The magnetization curve of the spin-(½, 1) XXZ chain with single-ion anisotropy

Each cell n ∈ ℤ has spins aₙ and bₙ of lengths ½ and 1 (ħ = 1), and

H = H₀ − h Sᶻ_total, with H₀ = Σₙ [aˣₙbˣₙ + aʸₙbʸₙ + bˣₙaˣₙ₊₁ + bʸₙaʸₙ₊₁ + 2 (aᶻₙbᶻₙ + bᶻₙaᶻₙ₊₁) + (bᶻₙ)²].

Bound M, the ground state's Sᶻ per cell, for h ≥ 0.

Bounds on energies, M and h are rounded outwards (lower ones down, upper ones up). Widths come from the printed bounds.

Let e(h) be the ground-state energy per cell. At h = 3.2, the translates of

K = aˣ₁bˣ₁ + aʸ₁bʸ₁ + bˣ₁aˣ₂ + bʸ₁aʸ₂ + 2 aᶻ₁bᶻ₁ + 2 bᶻ₁aᶻ₂ + (bᶻ₁)² − 1.6 aᶻ₁ − 1.6 aᶻ₂ − 3.2 bᶻ₁

add up to H. The sectors of K begin at 7.8 for total Sᶻ = −2 (1 state), 1.260 for −1 (3), −2.972 for 0 (4), −2.944 for 1 (3) and −1.8 for 2 (1). The lowest is a root of 25λ³ + 50λ² − 89λ − 50. So e(3.2) ≥ −2.972.

Below, L ≤ e comes in the same way from clusters of up to seven spins, with the best added operator that cancels between translates. These are separate certificates, which are not printed, and L(3.2) = −2.92175 improves on the bound from K. A matrix-product state with ⟨H₀⟩ ≤ ε and magnetization m (both rounded safely) gives e ≤ U = ε − hm, rounded up. Reversing all spins shows that M ≥ 0 for h > 0. A ground state at h is a trial state at h′, so (h′ − h)M ≤ U(h) − L(h′), and the best h′ on each side gives the last column. A cluster certificate proves M = 1.5 for h > 5.001.

h | ε | m | U | L | proved M
0 | −1.3263 | 0.0002 | −1.3263 | −1.3326 | within ±0.49
0.4 | −1.32106 | 0.5 | −1.52106 | −1.52169 | 0.471 to 0.501
0.8 | −1.32106 | 0.5 | −1.72106 | −1.72169 | 0.4984 to 0.5003
1.2 | −1.32106 | 0.5 | −1.92106 | −1.92169 | 0.4992 to 0.5004
1.6 | −1.32106 | 0.5 | −2.12106 | −2.12169 | 0.49947 to 0.50044
2 | −1.32106 | 0.5 | −2.32106 | −2.32169 | 0.49960 to 0.50058
2.4 | −1.32106 | 0.5 | −2.52106 | −2.52169 | 0.4996 to 0.5009
2.8 | −1.32106 | 0.5 | −2.72106 | −2.72169 | 0.4997 to 0.5018
3.2 | −1.32106 | 0.5 | −2.92106 | −2.92175 | 0.49 to 0.61
3.6 | −0.6745 | 0.6858 | −3.1433 | −3.162 | 0.55 to 0.82
4 | −0.0978 | 0.838 | −3.4498 | −3.471 | 0.71 to 0.98
4.4 | 0.5075 | 0.9819 | −3.8128 | −3.838 | 0.85 to 1.11
4.8 | 1.4495 | 1.1859 | −4.2428 | −4.255 | 1.01 to 1.40
5.2 | 3 | 1.5 | −4.8 | −4.8 | 1.5

The trial energy −1.32106 − 0.5h exceeds L(0.4) by at most 0.00063 and L(3.2) by at most 0.00069, so 0.5 − 0.00063/(h − 0.4) ≤ M ≤ 0.5 + 0.00069/(3.2 − h) in between. For 1.1 ≤ h ≤ 2.5, this keeps M within 0.4991 to 0.5010, where 1/2 is 1/3 of saturation. The trial state at h = 0.4 has, averaged over n, ⟨aᶻₙ⟩ = −0.392, ⟨bᶻₙ⟩ = 0.892, ⟨aˣₙbˣₙ + aʸₙbʸₙ⟩ = −0.307, ⟨bˣₙaˣₙ₊₁ + bʸₙaʸₙ₊₁⟩ = −0.307, ⟨aᶻₙbᶻₙ⟩ = −0.402, ⟨bᶻₙaᶻₙ₊₁⟩ = −0.402 and ⟨(bᶻₙ)²⟩ = 0.902.

At h = 2, the rows 0.4 and 3.2 give (−1.52169 + 2.32106)/1.6 ≤ M ≤ (−2.32106 + 2.92175)/1.2. That interval depends on the cluster (a run of sites in the order a₁, b₁, a₂, …) as follows.

best of up to three clusters of each length, by the sum of both L | L(0.4) | L(3.2) | M(2) | width, as a part of saturation | time
b₁a₂b₂ | −1.574 | −3.247 | 0.46 to 0.78 | 21% | 0.07 s
a₁…b₂ | −1.561 | −2.961 | 0.475 to 0.534 | 3.9% | 0.1 s
a₁…a₃ | −1.543 | −2.9293 | 0.486 to 0.507 | 1.4% | 0.1 s
a₁…b₃ | −1.5255 | −2.9255 | 0.4972 to 0.5037 | 0.43% | 0.2 s
first table (up to 7 spins) | −1.52169 | −2.92175 | 0.49960 to 0.50058 | 0.065% | 2 s

The rounded table can't prove an exactly flat plateau, but it limits how wide one can be. A state of magnetization M has ⟨H₀⟩ ≥ L + hM for every row of the first table. To be a ground state it must lie at or below every trial energy, which is possible only between the fields listed here for chosen values of M.

M | ⟨H₀⟩ ≥ | lowest h | highest h
0 | −1.3326 | 0 | (−1.32106 + 1.3326)/0.5 ≤ 0.03
1/2 | −1.32169 | (−1.32169 + 1.3263)/(0.5 − 0.0002) ≥ 0.009 | (−0.6745 + 1.32169)/(0.6858 − 0.5) ≤ 3.49
1 | 0.562 | (0.562 + 0.0978)/(1 − 0.838) ≥ 4.07 | (1.4495 − 0.562)/(1.1859 − 1) ≤ 4.78